A lower bound worked in full for NaNC, (4e, 4o)

The model geometry is linear, with these bond lengths in Å: Na–N 2.10; C–N 1.18. H is the Coulomb Hamiltonian of 4 electrons in the 4 natural orbitals of a ¹A₁ CASSCF/cc-pVTZ solution, with 10 inner orbitals (8 a₁, 1 b₁, 1 b₂) kept full.

Orbitals (C2v labels; main atomic weights):
1 (b₁), 2 (b₂): π(C–N); N 2p 63%, C 2p 36%
3 (b₁), 4 (b₂): π*(C–N); C 2p 60%, N 2p 36%

With E_pq = Σ_σ a†_pσ a_qσ, and leaving out the constant energy of the nuclei and inner orbitals, H = Σ h_pq E_pq + ½ Σ (pq|rs)(E_pq E_rs − δ_qr E_ps). The integrals below, rounded to whole millihartrees (mEh), define this finite model, whose lower bounds say nothing about the continuum. Those not related to them by permutation symmetry are zero.
h₁₁ = −1847, h₂₂ = −1847, h₃₃ = −1413, h₄₄ = −1413, h₁₃ = −203, h₂₄ = −203
(11|11) = 524, (22|22) = 524, (33|33) = 565, (44|44) = 565, (11|22) = 482, (11|33) = 524, (11|44) = 487, (22|33) = 487, (22|44) = 524, (33|44) = 520
(12|12) = 21, (13|13) = 149, (14|14) = 15, (23|23) = 15, (24|24) = 149, (34|34) = 23
(11|13) = 74, (11|24) = 65, (12|14) = 5, (12|23) = 5, (12|34) = 19, (13|22) = 65, (13|24) = 120, (13|33) = 46, (13|44) = 42, (14|23) = 15, (14|34) = 2, (22|24) = 74, (23|34) = 2, (24|33) = 42, (24|44) = 46

Enclose its lowest singlet energy E by a trial state and a certificate short enough to check.

Energy bounds are rounded outwards (lower ones down, upper ones up), and floors on eigenvalues and the certificate's constant are rounded down. Gaps come from the printed energies.

The determinant Φ with occupations |2200⟩ has E₀ = 2h₁₁ + 2h₂₂ + (11|11) + (22|22) + 4(11|22) − 2(12|12) = −4454. These orthogonal functions have its spin:
E₃₁E₄₂Φ, with squared norm 4 and coupling to Φ 4(13|24) − 2(14|23) = 450
E₃₁²Φ/2, with coupling to Φ (13|13) = 149, lies −2h₁₁ + 2h₃₃ − (11|11) + (33|33) − 4(11|22) + 4(22|33) + 2(12|12) − 2(23|23) = 941 above it
E₄₂²Φ/2, with coupling to Φ (24|24) = 149
E₃₁²E₄₂²Φ/4, with coupling to Φ 0
On Φ and these, H − E₀ has the lower triangle [0; 450, 4876; 149, 442, 941; 149, 442, 0, 941; 0, 450, 149, 149, 1966]. The coefficients 1, −0.07, −0.12, −0.12, 0.03 give E ≤ −4454 − 70.9418/1.0493 ≤ −4521.60. Full CI, which is numerically exact, gives E ≤ −4523.734, so the correlation energy E₀ − E is 69.734 mEh.

On 4 electrons, H is a sum over pairs of K = (h + h′)/3 + v, where h and h′ act on the pair's two electrons and v is their repulsion. A singlet has on average 3 singlet and 3 triplet pairs. Each costs at least K's lowest eigenvalue for its spin (the D condition). The normalized pair 11 has 2×(−1847)/3 + 524 = −707.3, and 12 has (−1847 − 1847)/3 + 482 ± 21. Here are K's blocks, as rounded lower triangles, each with a floor on its eigenvalues that was proved by exact elimination.
Singlet 11, 13, 22, 24, 33, 44: [−707.3; 9.0, −413.7; 21.0, 7.1, −707.3; 7.1, 34.0, 9.0, −413.7; 149.0, −30.6, 15.0, 2.8, −377.0; 15.0, 2.8, 149.0, −30.6, 23.0, −377.0] ≥ −776.6
Singlet 12, 14, 23, 34: [−728.3; 2.3, −584.7; 2.3, 139.0, −584.7; 135.0, −23.7, −23.7, −399.0] ≥ −777.3
Triplet 12, 14, 23, 34: [−770.3; −7.7, −614.7; 7.7, −101.0, −614.7; 105.0, −27.7, 27.7, −445.0] ≥ −801.3
Triplet 13, 24: [−711.7; 4.0, −711.7] ≥ −715.7
So E ≥ −3×777.3 − 3×801.3 = −4735.8, a gap of 304% of the correlation energy.

Holes give the Q condition. The full shell has the Fock elements F₁₁ = −1847 + 524 + 2×482 − 21 + 2×524 − 149 + 2×487 − 15 = 1478, F₂₂ = −1847 + 524 + 2×482 − 21 + 2×487 − 15 + 2×524 − 149 = 1478, F₃₃ = −1413 + 565 + 2×524 − 149 + 2×487 − 15 + 2×520 − 23 = 2027, F₄₄ = −1413 + 565 + 2×487 − 15 + 2×524 − 149 + 2×520 − 23 = 2027, F₁₃ = 124 and F₂₄ = 124, and the energy tr(h + F) = 490. Its 4 holes have −F for h and the same repulsion, and form 3 singlet and 3 triplet pairs.
Singlet 11, 13, 22, 24, 33, 44: [−461.3; 46.2, −495.3; 21.0, 7.1, −461.3; 7.1, 34.0, 46.2, −495.3; 149.0, 6.6, 15.0, 2.8, −786.3; 15.0, 2.8, 149.0, 6.6, 23.0, −786.3] ≥ −857.6
Singlet 12, 14, 23, 34: [−482.3; 28.7, −666.3; 28.7, 139.0, −666.3; 135.0, 2.7, 2.7, −808.3] ≥ −857.3
Triplet 12, 14, 23, 34: [−524.3; 18.7, −696.3; −18.7, −101.0, −696.3; 105.0, −1.3, 1.3, −854.3] ≥ −885.3
Triplet 13, 24: [−793.3; 4.0, −793.3] ≥ −797.4
So E ≥ 490 − 3×857.6 − 3×885.3 = −4738.7, a gap of 308%.

Subtracting squares first does better. Let γ_pq = ⟨E_pq⟩ and Γ_pq,rs = Σ_στ ⟨a†_pσ a†_qτ a_sτ a_rσ⟩ = Γ_qp,sr = Γ_rs,pq in a real state, so that ⟨H⟩ = Σ h_pq γ_pq + ½ Σ (pr|qs) Γ_pq,rs. ‖B‖² is ⟨B†B⟩ summed over any spin components, and P†_pq = a†_p↑a†_q↓ + a†_q↑a†_p↓ (one term if p = q).
s₁ = ‖E₁₃ + 0.62E₂₄ + 0.23E₄₂ + 0.22E₃₁‖² = 0.0484γ₁₁ + 0.0529γ₂₂ + γ₃₃ + 0.3844γ₄₄ + 1.0484Γ₁₃,₃₁ + 0.4373Γ₂₄,₄₂ + 0.44Γ₁₁,₃₃ + 0.7328Γ₁₂,₃₄ + 1.3412Γ₁₄,₃₂ + 0.2852Γ₂₂,₄₄
s₂ = ‖P†₂₂ + 0.44P†₁₁ + 0.17P†₄₄ + 0.09P†₃₃‖² = 1.2306 − 0.1936γ₁₁ − γ₂₂ − 0.0081γ₃₃ − 0.0289γ₄₄ + 0.0968Γ₁₁,₁₁ + 0.5Γ₂₂,₂₂ + 0.00405Γ₃₃,₃₃ + 0.01445Γ₄₄,₄₄ + 0.44Γ₁₁,₂₂ + 0.0396Γ₁₁,₃₃ + 0.0748Γ₁₁,₄₄ + 0.09Γ₂₂,₃₃ + 0.17Γ₂₂,₄₄ + 0.0153Γ₃₃,₄₄
s₃ = ‖E₂₄ − 0.21E₃₃ + 0.15E₄₂ + 0.14E₃₁‖² = 0.0196γ₁₁ + 0.0225γ₂₂ + 0.0441γ₃₃ + γ₄₄ − 0.0588γ₁₃ + 0.0196Γ₁₃,₃₁ + 1.0225Γ₂₄,₄₂ + 0.0441Γ₃₃,₃₃ + 0.28Γ₁₂,₃₄ − 0.0588Γ₁₃,₃₃ + 0.042Γ₁₄,₃₂ + 0.3Γ₂₂,₄₄ − 0.483Γ₂₃,₄₃
s₄ = ‖P†₁₂ + 0.13P†₃₄ + 0.08P†₂₃‖² = 2.0466 − γ₁₁ − 1.0064γ₂₂ − 0.0233γ₃₃ − 0.0169γ₄₄ − 0.16γ₁₃ − 0.0208γ₂₄ + Γ₁₂,₁₂ + Γ₁₂,₂₁ + 0.0064Γ₂₃,₂₃ + 0.0064Γ₂₃,₃₂ + 0.0169Γ₃₄,₃₄ + 0.0169Γ₃₄,₄₃ + 0.16Γ₁₂,₂₃ + 0.16Γ₁₂,₃₂ + 0.26Γ₁₂,₃₄ + 0.26Γ₁₂,₄₃ + 0.0208Γ₂₃,₃₄ + 0.0208Γ₂₃,₄₃
s₅ = ‖P†₁₁ + 0.24P†₁₃ + 0.12P†₃₃‖² = 1.1296 − 1.0576γ₁₁ − 0.072γ₃₃ − 0.5376γ₁₃ + 0.5Γ₁₁,₁₁ + 0.0576Γ₁₃,₁₃ + 0.0576Γ₁₃,₃₁ + 0.0072Γ₃₃,₃₃ + 0.48Γ₁₁,₁₃ + 0.12Γ₁₁,₃₃ + 0.0576Γ₁₃,₃₃
s₆ = ‖P†₂₂ + 0.78P†₂₄‖² = 2.2168 − 1.6084γ₂₂ − 0.6084γ₄₄ − 1.56γ₂₄ + 0.5Γ₂₂,₂₂ + 0.6084Γ₂₄,₂₄ + 0.6084Γ₂₄,₄₂ + 1.56Γ₂₂,₂₄
s₇ = ‖P†₁₁ − 0.45P†₂₂ + 0.13P†₃₃ − 0.02P†₄₄‖² = 1.2198 − γ₁₁ − 0.2025γ₂₂ − 0.0169γ₃₃ − 0.0004γ₄₄ + 0.5Γ₁₁,₁₁ + 0.10125Γ₂₂,₂₂ + 0.00845Γ₃₃,₃₃ + 0.0002Γ₄₄,₄₄ − 0.45Γ₁₁,₂₂ + 0.13Γ₁₁,₃₃ − 0.02Γ₁₁,₄₄ − 0.0585Γ₂₂,₃₃ + 0.009Γ₂₂,₄₄ − 0.0026Γ₃₃,₄₄
s₈ = ‖E₂₃ + 0.67E₁₄ + 0.1E₁₂ − 0.06E₃₄‖² = 0.01γ₂₂ + γ₃₃ + 0.4525γ₄₄ + 0.134γ₂₄ + 0.01Γ₁₂,₂₁ + 0.4489Γ₁₄,₄₁ + Γ₂₃,₃₂ + 0.0036Γ₃₄,₄₃ + 0.134Γ₁₂,₄₁ + 0.2Γ₁₃,₂₂ + 1.34Γ₁₃,₄₂ − 0.012Γ₁₄,₂₃ − 0.0804Γ₁₄,₄₃ − 0.12Γ₂₄,₃₃
s₉ = ‖E₁₄ − 0.65E₂₃ + 0.6E₃₄ + 0.17E₁₂‖² = 0.0289γ₂₂ + 0.4225γ₃₃ + 1.36γ₄₄ + 0.34γ₂₄ + 0.0289Γ₁₂,₂₁ + Γ₁₄,₄₁ + 0.4225Γ₂₃,₃₂ + 0.36Γ₃₄,₄₃ + 0.34Γ₁₂,₄₁ − 0.221Γ₁₃,₂₂ − 1.3Γ₁₃,₄₂ + 0.204Γ₁₄,₂₃ + 1.2Γ₁₄,₄₃ − 0.78Γ₂₄,₃₃
s₁₀ = ‖E₁₂ + 0.84E₃₄ − 0.49E₁₄ + 0.28E₂₃‖² = γ₂₂ + 0.0784γ₃₃ + 0.9457γ₄₄ − 0.98γ₂₄ + Γ₁₂,₂₁ + 0.2401Γ₁₄,₄₁ + 0.0784Γ₂₃,₃₂ + 0.7056Γ₃₄,₄₃ − 0.98Γ₁₂,₄₁ + 0.56Γ₁₃,₂₂ − 0.2744Γ₁₃,₄₂ + 1.68Γ₁₄,₂₃ − 0.8232Γ₁₄,₄₃ + 0.4704Γ₂₄,₃₃

In ⟨H⟩ − 237.5s₁ − 118s₂ − 127s₃ − 60.6s₄ − 58.8s₅ − 10.6s₆ − 74s₇ − 61s₈ − 36s₉ − 8s₁₀, these coefficients change:
constant: −1.2306×118 − 2.0466×60.6 − 1.1296×58.8 − 2.2168×10.6 − 1.2198×74 ≥ −449.42
γ₁₁: −1847 − 0.0484×237.5 + 0.1936×118 − 0.0196×127 + 60.6 + 1.0576×58.8 + 74 ≈ −1641.35
γ₂₂: −1847 − 0.0529×237.5 + 118 − 0.0225×127 + 1.0064×60.6 + 1.6084×10.6 + 0.2025×74 − 0.01×61 − 0.0289×36 − 8 ≈ −1661.05
γ₃₃: −1413 − 237.5 + 0.0081×118 − 0.0441×127 + 0.0233×60.6 + 0.072×58.8 + 0.0169×74 − 61 − 0.4225×36 − 0.0784×8 ≈ −1725.09
γ₄₄: −1413 − 0.3844×237.5 + 0.0289×118 − 127 + 0.0169×60.6 + 0.6084×10.6 + 0.0004×74 − 0.4525×61 − 1.36×36 − 0.9457×8 ≈ −1704.51
γ₁₃: −406 + 0.0588×127 + 0.16×60.6 + 0.5376×58.8 ≈ −357.23
γ₂₄: −406 + 0.0208×60.6 + 1.56×10.6 − 0.134×61 − 0.34×36 + 0.98×8 ≈ −400.78
Γ₁₁,₁₁: 262 − 0.0968×118 − 0.5×58.8 − 0.5×74 ≈ 184.18
Γ₁₂,₁₂: 482 − 60.6 = 421.4
Γ₁₂,₂₁: 21 − 60.6 − 0.01×61 − 0.0289×36 − 8 ≈ −49.25
Γ₁₃,₁₃: 524 − 0.0576×58.8 ≈ 520.61
Γ₁₃,₃₁: 149 − 1.0484×237.5 − 0.0196×127 − 0.0576×58.8 ≈ −105.87
Γ₁₄,₄₁: 15 − 0.4489×61 − 36 − 0.2401×8 ≈ −50.3
Γ₂₂,₂₂: 262 − 0.5×118 − 0.5×10.6 − 0.10125×74 ≈ 190.21
Γ₂₃,₂₃: 487 − 0.0064×60.6 ≈ 486.61
Γ₂₃,₃₂: 15 − 0.0064×60.6 − 61 − 0.4225×36 − 0.0784×8 ≈ −62.23
Γ₂₄,₂₄: 524 − 0.6084×10.6 ≈ 517.55
Γ₂₄,₄₂: 149 − 0.4373×237.5 − 1.0225×127 − 0.6084×10.6 ≈ −91.17
Γ₃₃,₃₃: 282.5 − 0.00405×118 − 0.0441×127 − 0.0072×58.8 − 0.00845×74 ≈ 275.37
Γ₃₄,₃₄: 520 − 0.0169×60.6 ≈ 518.98
Γ₃₄,₄₃: 23 − 0.0169×60.6 − 0.0036×61 − 0.36×36 − 0.7056×8 ≈ 3.15
Γ₄₄,₄₄: 282.5 − 0.01445×118 − 0.0002×74 ≈ 280.78
Γ₁₁,₁₃: 148 − 0.48×58.8 ≈ 119.78
Γ₁₁,₂₂: 21 − 0.44×118 + 0.45×74 = 2.38
Γ₁₁,₃₃: 149 − 0.44×237.5 − 0.0396×118 − 0.12×58.8 − 0.13×74 ≈ 23.15
Γ₁₁,₄₄: 15 − 0.0748×118 + 0.02×74 ≈ 7.65
Γ₁₂,₂₃: 10 − 0.16×60.6 ≈ 0.3
Γ₁₂,₃₂: 130 − 0.16×60.6 ≈ 120.3
Γ₁₂,₃₄: 240 − 0.7328×237.5 − 0.28×127 − 0.26×60.6 ≈ 14.64
Γ₁₂,₄₁: 10 − 0.134×61 − 0.34×36 + 0.98×8 ≈ −2.57
Γ₁₂,₄₃: 30 − 0.26×60.6 ≈ 14.24
Γ₁₃,₂₂: 10 − 0.2×61 + 0.221×36 − 0.56×8 ≈ 1.28
Γ₁₃,₃₃: 92 + 0.0588×127 − 0.0576×58.8 ≈ 96.08
Γ₁₃,₄₂: 30 − 1.34×61 + 1.3×36 + 0.2744×8 ≈ −2.74
Γ₁₄,₂₃: 38 + 0.012×61 − 0.204×36 − 1.68×8 ≈ 17.95
Γ₁₄,₃₂: 240 − 1.3412×237.5 − 0.042×127 ≈ −83.87
Γ₁₄,₄₃: 4 + 0.0804×61 − 1.2×36 + 0.8232×8 = −27.71
Γ₂₂,₂₄: 148 − 1.56×10.6 ≈ 131.46
Γ₂₂,₃₃: 15 − 0.09×118 + 0.0585×74 ≈ 8.71
Γ₂₂,₄₄: 149 − 0.2852×237.5 − 0.17×118 − 0.3×127 − 0.009×74 ≈ 22.44
Γ₂₃,₃₄: 4 − 0.0208×60.6 ≈ 2.74
Γ₂₃,₄₃: 84 + 0.483×127 − 0.0208×60.6 ≈ 144.08
Γ₂₄,₃₃: 4 + 0.12×61 + 0.78×36 − 0.4704×8 ≈ 35.64
Γ₃₃,₄₄: 23 − 0.0153×118 + 0.0026×74 ≈ 21.39
Sharing each, unrounded, among its equal moments gives new integrals, and a new K.
Singlet 11, 13, 22, 24, 33, 44: [−725.88; 0.50, −707.40; 2.38, 0.90, −726.95; 7.07, 17.63, −1.51, −695.47; 23.15, −16.26, 8.71, 25.20, −599.31; 7.65, 2.83, 22.44, −29.41, 21.39, −574.78] ≥ −730.69
Singlet 12, 14, 23, 34: [−728.65; −3.08, −678.59; 0.77, −32.96, −704.32; 14.44, −31.39, 6.61, −621.07] ≥ −730.70
Triplet 12, 14, 23, 34: [−630.15; −0.51, −577.98; −0.46, 50.91, −579.87; 0.20, −3.68, −3.87, −627.37] ≥ −630.18
Triplet 13, 24: [−495.66; 20.37, −513.14] ≥ −526.57
So E ≥ −449.42 − 3×730.70 − 3×630.18 = −4532.06, a gap of 12%, and with the short trial state −4532.06 ≤ E ≤ −4521.60.

What each square buys, with the weights optimized afresh each time:
square | E ≥ with those up to it | E ≥ with all but it
s₁ | −4595.5 | −4690.8
s₂ | −4585.4 | −4574.4
s₃ | −4573.2 | −4549.7
s₄ | −4564.6 | −4566.2
s₅ | −4547.5 | −4546.9
s₆ | −4546.1 | −4534.2
s₇ | −4543.0 | −4543.6
s₈ | −4539.2 | −4541.9
s₉ | −4535.7 | −4537.6
s₁₀ | −4531.6 | −4535.7

A semidefinite program over all squares of aa, a†a† and a†a (DQG) certifies −4525.723 (a gap of 2.9%, in 0.02 s). Adding T1 and T2′, the sums of two squares of cubic operators whose three-electron terms cancel, gives −4524.308 (a gap of 0.82%, in 0.06 s).